Ising model on the triangular lattice, with J₁, J₂, J₄, J₅, J₆ and h

The infinite triangular lattice consists of the integer points (x, y), with metric R² = x² + xy + y². Each site has a spin σ = ±1, and H = Σ J σᵢσⱼ − Σ h σᵢ, counting each pair once, with couplings labelled by symmetry class.

class | R² | example | pairs per site
1 | 1 | (0,0) to (1,0) | 3
2 | 3 | (0,0) to (1,1) | 3
4 | 7 | (0,0) to (2,1) | 6
5 | 9 | (0,0) to (3,0) | 3
6 | 12 | (0,0) to (2,2) | 3

Bound the ground-state energy per site, E₀, for (J₁, J₂, J₄, J₅, J₆, h) = (12, 7, −10, 12, −3, 43), (20, −6, −2, 2, 2, 29), (10, 2, 9, −10, 3, 15) and (8, 2, −1, 1, 1, 5).

With spatial averages M = ⟨σ⟩ and C = ⟨σᵢσⱼ⟩, the energy per site is E = 3J₁C₁ + 3J₂C₂ + 6J₄C₄ + 3J₅C₅ + 3J₆C₆ − hM. An inequality that holds in every state of a small cluster can be averaged over all the cluster's symmetry images. That makes it a linear constraint on these moments in any configuration, periodic or not. Below, a, b, c, … are the values on a cluster's sites, in order, and brackets give the classes of their pairs. Each step adds a constraint that the last optimum violates, and minimizes E again. The steps were picked from a wider search, with the final certificate known.

For (12, 7, −10, 12, −3, 43), E = −43M + 36C₁ + 21C₂ − 60C₄ + 36C₅ − 9C₆. Term by term, E ≥ −205 at the moments (M, C₁, C₂, C₄, C₅, C₆) = (1, −1, −1, 1, −1, 1).
On the pair a (0,0), b (3,0) [in class 5], L₁ = ⟨(1−a)(1−b)⟩ = 1 − 2M + C₅ ≥ 0. It was −2 at the last optimum; now linear programming gives E ≥ −162 at (0, −1, −1, 1, −1, 1).
On the triangle a (0,0), b (2,1), c (1,2) [bc in class 1; ab, ac in 4], ⟨(b+c−a)²⟩ = 3 + 2C₁ − 4C₄ ≥ 1, as the sum is odd, so L₂ = 1 + C₁ − 2C₄ ≥ 0. It was −2; now E ≥ −102 at (0, −1, −1, 0, −1, 1).
On (0,0), (3,0), (0,3) [all pairs in class 5], (a+b+c)² ≥ 1 gives L₃ = 1 + 3C₅ ≥ 0. It was −2; now E ≥ −277/3 at (1/3, −1, −1, 0, −1/3, 1).
On (0,0), (1,1) [in class 2], L₄ = ⟨(1−a)(1−b)⟩ = 1 − 2M + C₂ ≥ 0. It was −2/3; now E ≥ −235/3 at (1/3, −1, −1/3, 0, −1/3, 1).
On the centred triangle a (0,0), b (3,0), c (1,1), d (0,3) [ac, bc, cd in 2; ab, ad, bd in 5], ⟨(a+b+c+d−1)²⟩ = 5 − 8M + 6C₂ + 6C₅ ≥ 1, so L₅ = 2 − 4M + 3C₂ + 3C₅ ≥ 0. It was −4/3; now E ≥ −69 at (1/3, −1, 1/9, 0, −1/3, 1).
On a (0,0), b (1,0), c (0,1), d (2,2) [ab, ac, bc in 1; bd, cd in 4; ad in 6], ⟨(a+b+c−d−1)²⟩ = 5 − 4M + 6C₁ − 4C₄ − 2C₆ ≥ 1, so L₆ = 2 − 2M + 3C₁ − 2C₄ − C₆ ≥ 0. It was −8/3; now E ≥ −61 at (1/3, 1/3, 1/9, 2/3, −1/3, 1).
On (1,0), (3,1), (0,2) [ac in 2; ab, bc in 4], (a−b+c)² ≥ 1 gives L₇ = 1 + C₂ − 2C₄ ≥ 0. It was −2/9; now E ≥ −175/3 at (1/3, 1/9, 1/9, 5/9, −1/3, 5/9).
On a (2,−1), b (0,0), c (3,0), d (2,2), e (0,3) [ab, ac, cd, de in 2; ad, bc, be, ce in 5; ae, bd in 6], ⟨(b+c+e−a−d)²⟩ = 5 − 8C₂ + 8C₅ − 4C₆ ≥ 1, so L₈ = 1 − 2C₂ + 2C₅ − C₆ ≥ 0. It was −4/9; now E ≥ −283/5 at (1/5, −1/15, −1/15, 7/15, −1/3, 7/15).
The certificate is E + 283/5 = (207/10)L₂ + (6/5)L₃ + (41/5)L₅ + (51/10)L₆ + (21/5)L₇ + (39/10)L₈, in which no term is negative. From above, a search of periodic cells suggests σ = −1 only where x − y ≡ 0, 1 mod 5 (5-site cell). Per cell 8 of 15, 8 of 15, 8 of 30, 10 of 15 and 4 of 15 pairs are antiparallel, which matches the optimum, so E₀ = −283/5.
Relative to the ordering energy (a uniformly random configuration’s energy minus this one’s), 283/5, the gap went 262%, 186%, 80%, 63%, 38%, 22%, 7.8%, 3.1%, 0, and dropping one constraint reopens it to 11% (L₂), 4.2% (L₃), 10% (L₅), 17% (L₆), 2.5% (L₇) or 3.1% (L₈). The simpler choice of σ = −1 only where x − y ≡ 0 mod 4 (4-site cell) has moments (1/2, 0, 1/3, 1/3, 0, 1/3), so the certificate's nonzero terms are L₂ = 1/3, L₃ = 1, L₅ = 1 and L₇ = 2/3, and it lies (207/10)·(1/3) + (6/5)·1 + (41/5)·1 + (21/5)·(2/3) = 191/10 above the lower bound.

For (20, −6, −2, 2, 2, 29), E = −29M + 60C₁ − 18C₂ − 12C₄ + 6C₅ + 6C₆. With L₁ to L₈, E ≥ −95 at (1, −1, 1, −1, 1, −1).
On (0,0), (1,0) [in class 1], L₉ = ⟨(1−a)(1−b)⟩ = 1 − 2M + C₁ ≥ 0. It was −2; now E ≥ −84 at (0, −1, 1, 0, 0, −1).
On (0,0), (1,0), (0,1) [all pairs in class 1], (a+b+c)² ≥ 1 gives L₁₀ = 1 + 3C₁ ≥ 0. It was −2; now E ≥ −173/3 at (1/3, −1/3, 1, 1/3, 0, −1).
On (0,0), (2,2) [in class 6], L₁₁ = ⟨(1−a)(1−b)⟩ = 1 − 2M + C₆ ≥ 0. It was −2/3; now E ≥ −155/3 at (1/3, −1/3, 1, 1/3, 1/3, −1/3).
On (0,0), (1,1), (2,2) [ab, bc in 2; ac in 6], (a−b+c)² ≥ 1 gives L₁₂ = 1 − 2C₂ + C₆ ≥ 0. It was −4/3; now E ≥ −131/3 at (1/3, −1/3, 1/3, 1/3, −1/3, −1/3).
On a (1,−2), b (2,−1), c (0,0), d (3,0), e (−2,1), f (1,1), g (−1,2), k (0,3), add these lines, whose means follow the arrows:
  −(a + d + e + k) → −4M
  −(ab + ac + bc + bd + bf + ce + cg + df + eg + fg + fk + gk) − 2cf → −14C₂
  af + cd + ck + ef → 4C₅
  ad + ag + be + bk + dg + ek → 6C₆
Over 2⁸ states the least sum is −8, so L₁₃ = 4 − 2M − 7C₂ + 2C₅ + 3C₆ ≥ 0. It was −2/3; now E ≥ −881/21 at (1/3, −1/3, 5/21, 1/3, −1/3, −1/3).
On the rhombus a (0,0), b (1,0), c (0,1), d (1,1) [ab, ac, bc, bd, cd in 1; ad in 2], ⟨(a+b+c+d−1)²⟩ = 5 − 8M + 10C₁ + 2C₂ ≥ 1, so L₁₄ = 2 − 4M + 5C₁ + C₂ ≥ 0. It was −16/21; now E ≥ −39 at (1/5, −1/3, 7/15, 1/3, −1/15, −1/15).
On a (0,0), b (1,0), c (2,0), d (0,1), e (1,1), f (2,1), g (0,2), k (1,2), l (2,2), add:
  −2(a + b + d + f + k + l) − 4(c + e + g) → −24M
  8(bd + fk) + 5(ab + ad + fl + kl) + 4(ce + eg) + 2(bc + be + cf + de + dg + ef + ek + gk) → 60C₁
  2(ae + bg + cd + ck + el + fg) − 6(bf + dk) → 0, in class 2
  −3(af + ak + bl + dl) → −12C₄
  4cg + 2(ac + ag + cl + gl) − 6(bk + df) → 0, in a further class 3, with R² = 4
Over 2⁹ states the least sum is −24, so L₁₅ = 2 − 2M + 5C₁ − C₄ ≥ 0. It was −2/5; now E ≥ −172/5 at (2/5, −1/5, 3/5, 1/5, 1/5, 1/5).
On a (0,−1), b (2,−1), c (−1,0), d (0,0), e (1,0), f (2,0), g (0,1), k (−1,2), l (0,2), add:
  −(a + b + c + f + k + l) − 2(d + e + g) → −12M
  3(ad + be + cd + ef + gk + gl) + ac + bf + kl → 21C₁
  −2(ae + bd + cg + dk + el + fg) → −12C₂
  −(af + ak + bc + bl + cl + fk) → −6C₄
  2(al + bk + cf) → 6C₅
  ag + bg + ce + df + dl + ek − 2(ab + ck + fl) → 0, in class 3
Over 2⁹ states the least sum is −15, so L₁₆ = 5 − 4M + 7C₁ − 4C₂ − 2C₄ + 2C₅ ≥ 0. It was −2/5; now E ≥ −171/5 at (1/5, −1/3, 7/15, −1/15, −1/15, −1/15).
The certificate is E + 171/5 = (3/5)L₈ + (9/10)L₁₂ + (19/10)L₁₃ + (3/10)L₁₄ + 11L₁₅ + (1/2)L₁₆. Take σ = −1 only where x − y ≡ 0, 2 mod 5 (5-site cell). Per cell 10 of 15, 4 of 15, 16 of 30, 8 of 15 and 8 of 15 pairs are antiparallel, which matches the optimum, so E₀ = −171/5.
Relative to the ordering energy, 171/5, the gap went 178%, 146%, 69%, 51%, 28%, 23%, 14%, 0.58%, 0, and dropping one constraint reopens it to 0.39% (L₁₂), 2.1% (L₁₃), 0.39% (L₁₄), 8.2% (L₁₅) or 0.58% (L₁₆). Dropping just L₈ costs nothing. As C₂ = 7/15 − (1/15)L₈ − (19/15)L₁₂ + (2/5)L₁₃ − (1/5)L₁₄ + (2/3)L₁₅ − (1/3)L₁₆, any configuration within ε of E₀ has 7/15 − (38/27)ε ≤ C₂ ≤ 7/15 + (4/19)ε.

For (10, 2, 9, −10, 3, 15), E = −15M + 30C₁ + 6C₂ + 54C₄ − 30C₅ + 9C₆. With L₁ to L₁₆, E ≥ −213/2 at (−1/6, −1/3, −1, −1, 1, −1).
On (3,0), (0,1), (1,3) [all pairs in class 4], (a+b+c)² ≥ 1 gives L₁₇ = 1 + 3C₄ ≥ 0. It was −2; now E ≥ −141/2 at (−1/6, −1/3, −1, −1/3, 1, −1).
On (2,0), (0,1), (1,2) [all pairs in class 2], (a+b+c)² ≥ 1 gives L₁₈ = 1 + 3C₂ ≥ 0. It was −2; now E ≥ −69 at (0, −1/3, −1/3, −1/3, 1, −1).
On (2,−2), (−2,0), (0,2) [all pairs in class 6], (a+b+c)² ≥ 1 gives L₁₉ = 1 + 3C₆ ≥ 0. It was −2; now E ≥ −63 at (0, −1/3, −1/3, −1/3, 1, −1/3).
On a (0,0), b (2,0), c (3,0), d (0,1), e (1,1), f (2,1), g (0,2) [ad, bc, be, bf, cf, de, dg, ef, eg in 1; ae, bd, ce, fg in 2; ab, ag, bg, df in 3; af, cd, cg in 4; ac in 5], ⟨(b+2c+d+e+f+g−a−1)²⟩ = 11 − 12M + 18C₁ + 6C₂ + 6C₄ − 4C₅ ≥ 1, so L₂₀ = 5 − 6M + 9C₁ + 3C₂ + 3C₄ − 2C₅ ≥ 0. It was −2; now E ≥ −59 at (0, −1/3, 1/3, −1/3, 1, −1/3).
On a (1,−2), b (0,0), c (3,0), d (0,1), e (1,1) [bd, de in 1; ab, be, ce in 2; ad, cd in 4; ae, bc in 5; ac in 6], ⟨(a−b+c+d−e)²⟩ = 5 − 4C₁ − 2C₂ + 4C₄ − 4C₅ + 2C₆ ≥ 1, so L₂₁ = 2 − 2C₁ − C₂ + 2C₄ − 2C₅ + C₆ ≥ 0. It was −2/3; now E ≥ −58 at (−1/3, −1/3, −1/3, −1/3, 1, −1/3).
On a (1,−1), b (2,−1), c (0,0), d (1,0), e (2,0), f (0,1), g (1,1), k (2,1), l (0,2), m (1,2), add:
  8(ad + gm) + 2(bd + be + cd + cf + de + df + dg + eg + ek + fg + fl + gk + gl) + ab + ac + km + lm → 46C₁
  2(bc + bg + cg + dk + dl + ef + kl) + ae + af + em + fm → 18C₂
  2(bl + ck) + ak + al + bm + cm → 8C₄
  −14am → −14C₅
  2(bf + bk + ce + cl + el + fk) − 6(ag + dm) → 0, in class 3
Over 2¹⁰ states the least sum is −22, so L₂₂ = 11 + 23C₁ + 9C₂ + 4C₄ − 7C₅ ≥ 0. It was −8; now E ≥ −154/3 at (1/9, −1/3, 5/9, −1/3, 1, 5/9).
The certificate is E + 154/3 = (19/9)L₁₀ + (151/18)L₁₇ + (5/2)L₂₀ + 9L₂₁ + (5/6)L₂₂ + (7/6)(1 − C₅). Take σ = −1 only at (0,0), (2,0), (1,1), (2,2), with periods (3,0), (0,3) (9-site 3×3 cell). Per cell 18 of 27, 6 of 27, 36 of 54, 0 of 27 and 6 of 27 pairs are antiparallel, which matches the optimum, so E₀ = −154/3.
Relative to the ordering energy, 154/3, the gap went 107%, 37%, 34%, 23%, 15%, 13%, 0, and dropping one constraint reopens it to 1.2% (L₁₀), 32% (L₁₇), 3.2% (L₂₀), 14% (L₂₁) or 13% (L₂₂). The simpler choice of σ = −1 only where x − y ≡ 0 mod 3 (3-site √3×√3 cell) has moments (1/3, −1/3, 1, −1/3, 1, 1), so the certificate's nonzero term is L₂₂ = 4, and it lies (5/6)·4 = 10/3 above the lower bound.

For (8, 2, −1, 1, 1, 5), E = −5M + 24C₁ + 6C₂ − 6C₄ + 3C₅ + 3C₆. With L₁ to L₂₂, E ≥ −14 at (0, −1/3, −1/3, 1/3, −1/3, −1/3).
On the sites of L₂₂, add:
  3(ab + ac + km + lm) + 2(ad + bd + cd + de + df + dg + eg + fg + gk + gl + gm) + be + cf + ek + fl → 38C₁
  3(bc + kl) + 2ef + ae + af + em + fm → 12C₂
  −2(ak + al + bl + bm + ck + cm) → −12C₄
  −2am → −2C₅
  bf + ce + el + fk − 2(bk + cl) → 0, in class 3
Over 2¹⁰ states the least sum is −12, so L₂₃ = 6 + 19C₁ + 6C₂ − 6C₄ − C₅ ≥ 0. It was −4; now E ≥ −85/8 at (9/40, −7/30, 1/15, 23/60, −1/3, −1/3).
On the sites of L₂₂, add:
  −(a + b + c + k + l + m) − 2(e + f) − 3(d + g) → −16M
  4dg + 3(ab + ac + ad + bd + cd + de + df + eg + fg + gk + gl + gm + km + lm) + be + cf + ek + fl → 50C₁
  3(bc + kl) + 2ef + ae + af + em + fm → 12C₂
  −2(ak + al + bl + bm + ck + cm) → −12C₄
  −2am → −2C₅
  bf + ce + el + fk − 2(bk + cl) → 0, in class 3
Over 2¹⁰ states the least sum is −16, so L₂₄ = 8 − 8M + 25C₁ + 6C₂ − 6C₄ − C₅ ≥ 0. It was −6/5; now E ≥ −10 at (0, −1/3, −1/3, −1/3, −1/3, −1/3).
The certificate is E + 10 = (4/3)L₃ + (5/12)L₁₀ + L₁₉ + (3/8)L₂₃ + (5/8)L₂₄. Take σ = −1 only where x − y ≡ 0, 1 mod 4 (4-site cell). Per cell 8 of 12, 4 of 12, 8 of 24, 8 of 12 and 8 of 12 pairs are antiparallel, and the moments are (0, −1/3, 1/3, 1/3, −1/3, −1/3), so E₀ = −10.
Relative to the ordering energy, 10, the gap went 40%, 6.3%, 0, and dropping one constraint reopens it to 13% (L₃), 2.4% (L₁₀), 20% (L₁₉), 15% (L₂₃) or 6.3% (L₂₄). The simpler choice of σ = −1 only where y ≡ 0 mod 2 (2-site cell) has moments (0, −1/3, −1/3, −1/3, −1/3, 1), so the certificate's nonzero term is L₁₉ = 4, and it lies 4 above the lower bound.

The searches whose results were kept took 2 s.